Raising a lower bound for paired electrons, one operator at a time: 8 electrons in 7 orbitals of the molecule NC1(F)C=N1

The molecule C₂H₃FN₂ (SMILES NC1(F)C=N1, with its heavy atoms numbered from the left). Bond lengths in Å: N1–C2 1.41; C4–N5 1.27; N1–H7 1.01. We keep 8 electrons in 7 localized RHF/6-31G orbitals, and freeze the other 30. Filled in the mean field: 1 = σ(N1–C2), 2 = σ(N1–H7), 3 = π(C4–N5), 4 = sp(N1). Empty: 5 = π*(C4–N5), 6 = σ*(N1–H7), 7 = σ*(N1–C2).

We keep only the states in which every orbital is empty or holds a pair (seniority zero), so that each orbital is a pseudospin. Let b_p remove the pair from orbital p, and n_p = b_p†b_p. Operators on different orbitals commute, b_p b_p = 0 and b_p b_p† = 1 − n_p. Then H = Σ ε_p n_p + Σ_(p<q) [V_pq n_p n_q + K_pq (b_p†b_q + b_q†b_p)], where ε is the energy of a pair, V the repulsion of two pairs and K the exchange integral. It is defined by these rounded values, in millihartree, and any others are zero.
ε1 = −7588, ε2 = −7077, ε3 = −4141, ε4 = −6540, ε5 = −3314, ε6 = −4939, ε7 = −5425
V12 = 1860, V13 = 1060, V14 = 2026, V15 = 1020, V16 = 1744, V17 = 2426, V23 = 749, V24 = 2039, V25 = 723, V26 = 2359, V27 = 1836, V34 = 807, V35 = 1688, V36 = 725, V37 = 1097, V45 = 784, V46 = 1922, V47 = 2008, V56 = 701, V57 = 1062, V67 = 1728
K12 = 23, K13 = 3, K14 = 40, K16 = 20, K17 = 171, K23 = 1, K24 = 39, K26 = 170, K27 = 23, K34 = 1, K35 = 157, K36 = 1, K37 = 8, K45 = 1, K46 = 27, K47 = 29, K57 = 4, K67 = 20

E₀ is the lowest energy of this H for 4 pairs. Leaving out states can only raise the energy, so a lower bound for this H is not one for the whole active space. ⟨H⟩ is linear in the moments, the expectation values of normal-ordered products. As H is real, we can take the state to be real, so that a product and its adjoint have the same moment. Minimizing ⟨H⟩ over all values of the moments that meet a chosen set of necessary conditions is a semidefinite program, and gives a lower bound (the moment or sum-of-squares hierarchy, or bootstrap).

The conditions that we impose are:
- Products of occupations have the moments of some probability distribution over determinants with 4 pairs. Any other moment has the box bounds ±0.5.
- The square O†O has ⟨O†O⟩ ≥ 0 for every real combination O of the operators in a chosen basis, so that their moment matrix ⟨A†B⟩ is positive semidefinite. The basis can hold products of b, b† and n on up to two orbitals. The matrix has a block for each change in the number of pairs: b (with nb), b† (with nb†), b†b (with 1, n and nn), bb and b†b†. A moment enters the program when it first appears in H or in a condition, so a larger basis can bring new unknowns. So we test a candidate on the known part of its matrix, leaving out the operators whose products with it are new moments.

This H is small enough to diagonalize, so we do that first. To make a trial state, we take the main kets of the exact lowest state, and optimize and round their amplitudes. This trial state, which we don't normalize, gives an upper bound. Its kets list the orbitals that hold a pair.
ψ = 100|1 2 3 4⟩ − 20|1 2 4 5⟩ − 9|1 3 4 6⟩ − 8|2 3 4 7⟩ + 2|1 4 5 6⟩ − 2|1 2 3 7⟩ + 2|2 4 5 7⟩ − |1 2 3 6⟩
Its energy is U ≈ −16866.069, and its correlation energy, counted from its first ket, is 61. The orbitals hold 1.99, 1.98, 1.92, 2.00, 0.08, 0.02 and 0.01 electrons. By the gap we mean U minus the lower bound, and by a gain or loss a rise or fall of the lower bound. We also use E₀ to judge our progress and decide when to stop.

We start with these operators in the basis:
Block b†: b1†, b2†, b3†, b4†, b5†, b6†, b7†
The bound is then −16885.67.

At each step we look for single operators or small groups that would rule out the current minimizer, and shortlist them, mainly by cheap estimates that use ψ. We try each candidate by solving again, and keep the one that raises the bound most per operator. Those that we show or work through are picked afterwards: the winner, and a sample that favours large gains and violations. Choices are made before rounding, and ties or very near ties are broken arbitrarily. Gains, losses and computed bounds follow from the rounded gaps, so a very small gain or loss shows as zero. Moments, matrix entries, weights and other diagnostics are each rounded from unrounded values, so they can disagree in the last digits, or show as zero when small. Numbers are computed in floating point unless they are called proved. Proved bounds are rounded outwards, and the windows between them come from the printed numbers, as do percentages. By the minimizer we mean the optimal moments, taken near their analytic centre if they aren't unique.

The dual solution is a certificate: it writes ⟨H⟩ as the bound plus nonnegative terms, such as weighted squares. A term's slack is its value in ψ, so the slacks add up to the gap and show where the bound, or ψ, falls short. In a tight certificate, an operator's square can therefore have a large weight only if the operator nearly annihilates ψ. A certificate's split into squares isn't unique, so squares that we quote in different places can come from different splits. In tables, O combines the new operators, and perhaps some already in the basis, so that its square has a negative average at the minimizer.

Step 1. The gap is 19.60. We try 19 candidates, and show 10.
Terms with most slack, taking at most one from each block: 32(0.5 + ⟨b6†b7⟩) has 16.
add | O | ⟨O†O⟩ | in ψ | gain
1, b7†b6, n7 | b7†b6 + 0.9 n7 + 0.3 | −1.1 | 0.11 | 15.91
n6, b6†b7 | n6 + b6†b7 | −1.0 | 0.02 | 15.91
b6, b7 | b6 + b7 | −1.0 | 0.02 | 15.91
n6b5† | n6b5† − 0.4 b6† | −0.23 | 0.17 | 0.16
n5b7† | n5b7† + 0.4 b5† | −0.21 | 0.19 | 1.46
n5b7†, n7b5† | n5b7† + n7b5† | −1.0 | 0.04 | 2.33
n7b5† | n7b5† + 0.4 b7† | −0.24 | 0.17 | 2.05
n6b7† | n6b7† + 0.4 b6† | −0.23 | 0.17 | 13.09
n6b7†, n7b6† | n6b7† + n7b6† | −1.0 | 0.02 | 15.91
n7b6† | n7b6† + 0.4 b7† | −0.24 | 0.17 | 13.45
We keep n7b6†.

Step 2. The gap is 6.15. We try 23 candidates, and show 7.
Terms with most slack: the square of b2† + 0.89 n7b6† + 0.41 b1† + 0.24 b3† + … with weight 198 has 3.0; 4.8(0.5 + ⟨b5†b7⟩) has 2.4.
The off-diagonal moments that lower the minimizer's energy most, relative to ψ, are ⟨b5†b7⟩ = −0.5 (0.00 in ψ; coefficient 8 in ⟨H⟩, counting every term with this moment), ⟨b6†b7⟩ = −0.09 (0.00 in ψ; coefficient 40 in ⟨H⟩) and ⟨b1†b7⟩ = −0.084 (−0.080 in ψ; coefficient 342 in ⟨H⟩).
The minimizer has ⟨b5†b7⟩ = −0.5 (0.00 in ψ; coefficient 8 in ⟨H⟩), ⟨n5⟩ = 0.04, ⟨n7⟩ = 0.01 and ⟨n5n7⟩ = 0.00. For O = n5 + b5†b7,
⟨O†O⟩ = ⟨n5⟩ + [⟨n7⟩ − ⟨n5n7⟩] + 2⟨b5†b7⟩ = 0.04 + 0.01 − 1.00 = −0.95, against 0.05 in ψ.
Adding n5 and b5†b7 would constrain ⟨b5†b7⟩, whose box-bound term has slack 2.4. They gain 2.33.
Other candidates:
add | O | ⟨O†O⟩ | in ψ | gain
b5, b7 | b5 + b7 | −1.0 | 0.05 | 2.32
n5b6†, n6b5† | n5b6† − n6b5† | −1.0 | 0.05 | 0.46
n6b5† | n6b5† − 0.4 b6† | −0.23 | 0.17 | 0.46
n5b7†, n7b5† | n5b7† + n7b5† | −1.0 | 0.04 | 2.33
n7b5† | n7b5† + 0.4 b7† | −0.23 | 0.17 | 1.99
n6b7† | n6b7† + n7b6† | −0.16 | 0.015 | 2.46
We keep n6b7†. The new certificate has n6b7† in the square of n7b6† + 0.85 n6b7†, with weight 19, and its cross terms with n6b7† supply 32 of the coefficient 40 of ⟨b6†b7⟩ in ⟨H⟩.

Step 3. The gap is 3.69. We try 21 candidates, and show 7.
Terms with most slack: 4.8(0.5 + ⟨b5†b7⟩) has 2.4; the square of b2† + 0.53 b1† + 0.24 b3† + 0.1 b6† + … with weight 903 has 0.5.
(a) The minimizer has ⟨b5†b7⟩ = −0.5 (0.00 in ψ; coefficient 8 in ⟨H⟩), ⟨n5⟩ = 0.04, ⟨n7⟩ = 0.01 and ⟨n5n7⟩ = 0. For O = n5b7† + n7b5†,
⟨O†O⟩ = [⟨n5⟩ − ⟨n5n7⟩] + [⟨n7⟩ − ⟨n5n7⟩] + 2⟨b5†b7⟩ = 0.04 + 0.01 − 1.00 = −0.95, against 0.04 in ψ.
Adding n5b7† and n7b5† would bring in 9 new moments, and constrain ⟨b5†b7⟩, whose box-bound term has slack 2.41. They gain 2.33, and separately they gain 1.58 and 2.02.
(b) For O = n7b5† + 0.4 b7†,
⟨O†O⟩ = [⟨n7⟩ − ⟨n5n7⟩] + 0.16[1 − ⟨n7⟩] + 0.8⟨b5†b7⟩ = 0.01 + 0.16 − 0.40 = −0.23, against 0.17 in ψ.
Adding n7b5† would bring in 4 new moments, and constrain ⟨b5†b7⟩, whose box-bound term has slack 2.41. It gains 2.02.
Gains from other candidates: n5 and b5†b7 → 2.33; b5, b6 and b7 → 2.51; b5 and b7 → 2.33; n5b6† → 0.13; n5b6† and n6b5† → 0.18.
We keep n7b5†.

If a square averages to −v at the minimizer, forcing it up to zero should raise the bound by about kv²/2, where k is its stiffness. A new operator often gains more than that, since it allows other squares too. One extra solve gives the stiffness of every square: 1/k = gᵀ(∇²Φ)⁻¹g, where g is the gradient of that average with respect to the independent moments, and Φ = −μ Σ log det is the interior-point solver's barrier, summed over the blocks and scalar inequalities, at the central path's point with μ = gap/200. These estimates can be a poor guide, so we leave them out at steps where box bounds account for much of the gap, and out of a step's table, or its set of worked examples, if that has an estimate far above the gap.

Step 4. The gap is 1.668. We try 22 candidates, and show 6.
Terms with most slack: the square of b2† + 0.27 b3† + 0.17 b1† + 0.12 n7b5† + … with weight 809 has 0.65; 0.38(0.5 − ⟨b5†b6⟩) has 0.19.
(a) The minimizer has ⟨b5†b6⟩ = 0.5 (0.00 in ψ; coefficient 0 in ⟨H⟩), ⟨n5⟩ = 0.04, ⟨n6⟩ = 0.01 and ⟨n5n6⟩ = 0.00. For O = n5 − b5†b6,
⟨O†O⟩ = ⟨n5⟩ + [⟨n6⟩ − ⟨n5n6⟩] − 2⟨b5†b6⟩ = 0.04 + 0.01 − 1.00 = −0.95, against 0.05 in ψ.
Adding n5 and b5†b6 would give the enlarged matrix the lowest eigenvalue −0.48, whose eigenvector's square has stiffness 18, which suggests a gain of 2.1, except that a gain can't exceed the gap. They gain 0.186.
(b) For O = b5 − b6,
⟨O†O⟩ = ⟨n5⟩ + ⟨n6⟩ − 2⟨b5†b6⟩ = 0.04 + 0.01 − 1.00 = −0.95, against 0.05 in ψ.
Adding b5 and b6 would give eigenvalue −0.48 and stiffness 18, so we expect 2.1, except that a gain can't exceed the gap. They gain 0.186.
(c) The minimizer has ⟨b5†b7⟩ = −0.080 (0.00 in ψ; coefficient 8 in ⟨H⟩), ⟨n7⟩ = 0.01 and ⟨n5n7⟩ = 0. For O = n7b5† + 0.8 n5b7†,
⟨O†O⟩ = [⟨n7⟩ − ⟨n5n7⟩] + 0.64[⟨n5⟩ − ⟨n5n7⟩] + 1.6⟨b5†b7⟩ = 0.010 + 0.026 − 0.128 = −0.092, against 0.031 in ψ.
Adding n5b7† would bring in 5 new moments, and give eigenvalue −0.062 and stiffness 1100, so we expect 2.1, except that a gain can't exceed the gap. It gains 0.306.
Gains from other candidates: n5b6† and n6b5† → 0.187; n6b5† → 0.158; b1b7 and b5b7 → 0.316.
We keep n5b7†.

Step 5. The gap is 1.362. We try 24 candidates, and show 7.
Off the diagonal, the energy is lowered most by ⟨b3†b5⟩ = −0.196 (−0.193 in ψ; coefficient 314 in ⟨H⟩), ⟨b2†b7⟩ = −0.010 (0.000 in ψ; coefficient 46 in ⟨H⟩) and ⟨b6†b7⟩ = −0.007 (0.000 in ψ; coefficient 40 in ⟨H⟩).
The minimizer has ⟨b5†b6⟩ = 0.5 (0.00 in ψ; coefficient 0 in ⟨H⟩), ⟨n5⟩ = 0.04, ⟨n6⟩ = 0.01, ⟨n5n7⟩ = 0, ⟨n6n7⟩ = 0 and ⟨n7b5†b6⟩ = 0.00. For O = b7†b5 − b7†b6,
⟨O†O⟩ = [⟨n5⟩ − ⟨n5n7⟩] + [⟨n6⟩ − ⟨n6n7⟩] − 2[⟨b5†b6⟩ − ⟨n7b5†b6⟩] = 0.04 + 0.01 − 1.00 = −0.95, against 0.05 in ψ.
Adding b7†b5 and b7†b6 would give eigenvalue −0.48 and stiffness 21, so we expect 2.4, except that a gain can't exceed the gap. They gain 0.185.
Other candidates:
add | lowest eigenvector of the enlarged matrix | eigenvalue −v | eigenvector's square in ψ | k | kv²/2 | gain
1, b6†b5, n6 | 0.7 b6†b5 − 0.6 n6 − 0.2 | −0.56 | 0.080 | 13 | 2.0 | 0.186
n5, b5†b6 | 0.7 b5†b6 − 0.7 n5 | −0.48 | 0.023 | 22 | 2.5 | 0.186
b6†b5, n6 | 0.7 n6 − 0.7 b6†b5 | −0.48 | 0.023 | 22 | 2.5 | 0.186
b5, b6 | 0.7 b6 − 0.7 b5 | −0.48 | 0.023 | 22 | 2.5 | 0.186
n5b6†, n6b5† | 0.7 n6b5† − 0.6 n5b6† + 0.3 b5† − 0.3 b6† + … | −0.67 | 0.18 | 7.3 | 1.6 | 0.186
n6b5† | 0.9 n6b5† − 0.4 b6† + 0.2 b5† + … | −0.23 | 0.22 | 25 | 0.66 | 0.158
We keep n6b5†.

Step 6. The gap is 1.204. We try 23 candidates, and show 10.
Terms with most slack: the square of b2† + 0.61 b1† + 0.24 b3† + 0.1 b4† + … with weight 846 has 0.49.
The minimizer has ⟨b6†b7⟩ = −0.007 (0.000 in ψ; coefficient 40 in ⟨H⟩). For A = b7†b6, B = n7 and C = b7†b2,
⟨A†A⟩ = ⟨n6⟩ − ⟨n6n7⟩ = 0.009
⟨A†B⟩ = ⟨b6†b7⟩ = −0.0074, ⟨B†B⟩ = ⟨n7⟩ = 0.006
⟨A†C⟩ = ⟨b2†b6⟩ − ⟨n7b2†b6⟩ = −0.089, ⟨B†C⟩ = ⟨b2†b7⟩ = −0.010, ⟨C†C⟩ = ⟨n2⟩ − ⟨n2n7⟩ = 0.99
So O = A + 0.7B + 0.1C has ⟨O†O⟩ = −0.0077, against 0.0038 in ψ.
Adding b7†b2, b7†b6 and n7 would give eigenvalue −0.0053 and stiffness 100000, so we expect 1.4, except that a gain can't exceed the gap. They gain 0.201.
Other candidates:
add | eigenvector | −v | in ψ | k | kv²/2 | gain
n5, b5†b6 | 0.8 b5†b6 − 0.6 n5 | −0.069 | 0.021 | 27 | 0.064 | 0.028
n1b5† | 0.6 n7b5† − 0.6 b5† + 0.6 n1b5† − 0.1 b1† + … | −0.000085 | 0.00022 | 7400000 | 0.027 | 0.067
n1b6† | 0.6 n7b6† − 0.6 b6† + 0.6 n1b6† − 0.05 b1† | −0.000015 | 0.00014 | 9200000 | 0.001 | 0.086
n2b5† | 0.7 n6b5† + 0.5 b2† + 0.4 n2b5† − 0.4 b5† + … | −0.0027 | 0.0026 | 7500 | 0.027 | 0.027
n6b2† | 0.8 b2† − 0.5 n6b2† + 0.03 b6† + … | −0.000073 | 0.000093 | 15000000 | 0.040 | 0.056
n7b3† | 0.9 n7b3† + 0.5 b3† + 0.1 b5† − 0.06 n5b7† + … | −0.00047 | 0.00054 | 11000 | 0.001 | 0.003
n6b4† | 0.9 b4† − 0.5 n6b4† + … | −0.00016 | 0.000021 | 2400000 | 0.031 | 0.007
n5b6† | 0.8 n6b5† − 0.6 n5b6† + 0.06 b5† − 0.05 b6† + … | −0.074 | 0.028 | 21 | 0.057 | 0.028
b3b5, b5b7 | 0.7 b3b5 − 0.7 b5b7 | −0.0028 | 0.00019 | 18000 | 0.071 | 0.059
We keep n1b6†. The new certificate has n1b6† in the square of b1† + 0.2 b6† − 0.2 n7b6† − 0.2 n1b6† + …, with weight 684.

Step 7. The gap is 1.118. We try 27 candidates, and show 8.
The minimizer has ⟨b5†b7⟩ = −0.016 (0.000 in ψ; coefficient 8 in ⟨H⟩), ⟨n3⟩ = 0.96, ⟨n5⟩ = 0.040, ⟨n7⟩ = 0.007, ⟨n3n7⟩ = 0.01, ⟨n5n7⟩ = 0.000, ⟨b3†b5⟩ = −0.196, ⟨b3†b7⟩ = −0.007 and ⟨n7b3†b5⟩ = −0.001. For O = b7†b5 + 0.8 n7 + 0.2 b7†b3,
⟨O†O⟩ = [⟨n5⟩ − ⟨n5n7⟩] + 0.64⟨n7⟩ + 0.04[⟨n3⟩ − ⟨n3n7⟩] + 1.6⟨b5†b7⟩ + 0.4[⟨b3†b5⟩ − ⟨n7b3†b5⟩] + 0.32⟨b3†b7⟩ = 0.040 + 0.004 + 0.038 − 0.026 − 0.078 − 0.002 = −0.024, against 0.0044 in ψ.
Adding b7†b3, b7†b5 and n7 would give eigenvalue −0.014 and stiffness 4200, so we expect 0.41. They gain 0.082.
Other candidates:
add | eigenvector | −v | in ψ | k | kv²/2 | gain
b6†b5, n6, n1n6 | 0.7 b6†b5 − 0.5 n6 − 0.5 n1n6 | −0.10 | 0.026 | 14 | 0.070 | 0.027
b3, b5, b7 | 0.8 b5 + 0.6 b7 + 0.2 b3 | −0.014 | 0.0028 | 3600 | 0.35 | 0.081
n1b7† | 0.6 b7† − 0.6 n1b7† + 0.4 n7b6† + 0.4 n6b7† + … | −0.0031 | 0.0037 | 8800 | 0.042 | 0.099
n2b5† | 0.7 n6b5† + 0.5 b2† + 0.4 n2b5† − 0.4 b5† + … | −0.0027 | 0.0026 | 8100 | 0.030 | 0.030
n5b2† | 0.7 n5b2† + 0.6 n6b5† + 0.3 b2† + … | −0.0064 | 0.0040 | 1400 | 0.029 | 0.023
n5b6† | 0.8 n6b5† − 0.6 n5b6† + 0.05 b5† + … | −0.071 | 0.028 | 22 | 0.055 | 0.027
b1†b6†, b1†b7†, b6†b7† | 0.7 b1†b7† + 0.7 b1†b6† + 0.06 b6†b7† | −0.0061 | 0.00002 | 9400 | 0.17 | 0.139
We keep n1b7†. To see why n1b7† and b7† go together, note that n1b7†|1 2 3 4⟩ = b7†|1 2 3 4⟩. So this ket of ψ is annihilated by n1b7† − b7†. Its square averages to 0 in ψ, against 1.0 for n1b7† alone. The new certificate has n1b7† in the square of n1b7† − 0.97 b7† + 0.44 b1† − 0.41 n7b6† + …, with weight 363, and its cross terms with n1b7† supply 321 of the coefficient 342 of ⟨b1†b7⟩ in ⟨H⟩.

Step 8. The gap is 1.019. We try 26 candidates, and show 9.
(a) The minimizer has ⟨b5†b7⟩ = −0.0156 (0.000 in ψ; coefficient 8 in ⟨H⟩), ⟨n1b5†b7⟩ = −0.0156 (0.000 in ψ; coefficient 0 in ⟨H⟩), ⟨n1⟩ = 0.9938, ⟨n5⟩ = 0.0401, ⟨n7⟩ = 0.0067, ⟨n1n5⟩ = 0.0401, ⟨n1n7⟩ = 0.0005, ⟨n5n7⟩ = 0.0005 and ⟨n1n5n7⟩ = 0.0005. For O = n7b5† − 0.5 b5† + 0.5 n1b5† + 0.4 n5b7†,
⟨O†O⟩ = [⟨n7⟩ − ⟨n5n7⟩] + 0.25[1 − ⟨n5⟩] + 0.25[⟨n1⟩ − ⟨n1n5⟩] + 0.16[⟨n5⟩ − ⟨n5n7⟩] − [⟨n7⟩ − ⟨n5n7⟩] + [⟨n1n7⟩ − ⟨n1n5n7⟩] + 0.4⟨b5†b7⟩ − 0.5[⟨n1⟩ − ⟨n1n5⟩] + 0.4⟨n1b5†b7⟩ = 0.4909 (diagonal) − 0.4955 (cross terms) = −0.0046, against 0.0080 in ψ.
Adding n1b5† would bring in the new moments ⟨n1b2†b5⟩, ⟨n1b3†b5⟩ and ⟨n1b4†b5⟩, and give eigenvalue −0.0028 and stiffness 20000, so we expect 0.078. It gains 0.059.
(b) The minimizer has ⟨n3⟩ = 0.96, ⟨n3n7⟩ = 0.01, ⟨b3†b5⟩ = −0.196, ⟨n1b3†b7⟩ = −0.007 and ⟨n7b3†b5⟩ = −0.001. For O = b7†b5 + n1n7 + 0.2 b7†b3,
⟨O†O⟩ = [⟨n5⟩ − ⟨n5n7⟩] + ⟨n1n7⟩ + 0.04[⟨n3⟩ − ⟨n3n7⟩] + 2⟨n1b5†b7⟩ + 0.4[⟨b3†b5⟩ − ⟨n7b3†b5⟩] + 0.4⟨n1b3†b7⟩ = 0.040 + 0.001 + 0.038 − 0.031 − 0.078 − 0.003 = −0.033, against 0.0004 in ψ.
Adding b7†b3, b7†b5 and n1n7 would give eigenvalue −0.017 and stiffness 4000, so we expect 0.58. They gain 0.085.
Gains from other candidates: b5†b3, n5 and b5†b7 → 0.080; b6†b5, n6 and n1n6 → 0.027; b7†b5 and n1n7 → 0.053; b3, b5 and n1b7 → 0.083; n5b2† → 0.023; n5b6† → 0.027; b1b2, b1b6 and b1b7 → 0.077.
We keep n1b5†. Note that n1b5†|1 2 3 4⟩ = b5†|1 2 3 4⟩. So this ket of ψ is annihilated by n1b5† − b5†. Its square averages to 0.006 in ψ, against 1.0 for n1b5† alone. The new certificate has n1b5† in the square of n7b5† − b5† + n1b5† + 0.11 n5b7† + …, with weight 21.

Step 9. The gap is 0.960. We try 24 candidates, and show 6.
add | eigenvector | −v | in ψ | k | kv²/2 | gain
b2, b6, n1b7 | 0.7 b6 + 0.7 n1b7 + 0.07 b2 | −0.0027 | 0.00050 | 66000 | 0.24 | 0.082
b6, n1b2, n1b7 | 0.7 b6 + 0.7 n1b7 + 0.07 n1b2 | −0.0027 | 0.00047 | 67000 | 0.24 | 0.081
n6b2† | 0.9 b2† − 0.5 n6b2† + … | −0.000072 | 0.000091 | 15000000 | 0.039 | 0.051
n5b6† | 0.8 n6b5† − 0.6 n5b6† + 0.03 b5† − 0.03 b6† + … | −0.071 | 0.028 | 25 | 0.063 | 0.028
b1b2, b1b6, b1b7 | 0.7 b1b6 + 0.7 b1b7 + 0.07 b1b2 | −0.0027 | 0.00047 | 56000 | 0.20 | 0.081
b2b6, b5b6 | 0.7 b2b6 + 0.7 b5b6 | −0.0080 | 0.00024 | 2500 | 0.080 | 0.034
We keep n6b2†.

With 9 operators added, the bound is −16866.978 and the gap is 0.909. We stop here, because little is left to gain in this way.

Gains from completing one block: b†b → 0.260; b → 0.260; b† → 0.150; bb → 0.143; b†b† → 0.102.
Putting every allowed operator into the basis would leave a gap of 0.649.

To see which of the first 8 choices still matter, we take each out of the final basis in turn:
operators | gain when added | loss if removed now
n7b6† | 13.45 | 2.93
n6b7† | 2.46 | 0.875
n7b5† | 2.02 | 0.911
n5b7† | 0.306 | 0.093
n6b5† | 0.158 | 0.159
n1b6† | 0.086 | 0.171
n1b7† | 0.099 | 0.106
n1b5† | 0.059 | 0.058

The sum-of-squares certificate for the conditions that we chose, rounded to rational numbers and verified in exact arithmetic, proves E₀ ≥ −16866.978. These are some of its main squares:
weight | operator | slack
4416 | n6b2† − 0.57 b2† + 0.04 b6† + … | 0.15
2172 | b1† + 0.08 n1b7† + … | 0.29
1056 | b2† + 0.09 b6† + … | 0.14
770 | b3† + 0.2 b5† + … | 0.12
350 | b7† − n1b7† + 0.41 n7b6† − 0.37 b6† + … | 0.07
Note that n6b2†|1 3 4 6⟩ = b6†|1 2 3 4⟩. These kets have amplitudes −9 and 100 in ψ, so they cancel in n6b2† + 0.09 b6†. Its square averages to 0.000059 in ψ, against 0.0081 for n6b2† alone.
Note that b1†|2 3 4 7⟩ = n1b7†|1 2 3 4⟩. These kets have amplitudes −8 and 100 in ψ, so they cancel in b1† + 0.08 n1b7†. Its square averages to 0.000067 in ψ, against 0.0064 for b1† alone.
Note that b2†|1 3 4 6⟩ = b6†|1 2 3 4⟩. These kets have amplitudes −9 and 100 in ψ, so they cancel in b2† + 0.09 b6†. Its square averages to 0.000059 in ψ, against 0.0081 for b2† alone.

With the trial state, we have proved −16866.978 ≤ E₀ ≤ −16866.069, a window of 0.909, or 1.5% of ψ's correlation energy. Our earlier diagonalization gave E₀ ≈ −16866.718, so the lower bound is off by 0.260 and the upper by 0.649.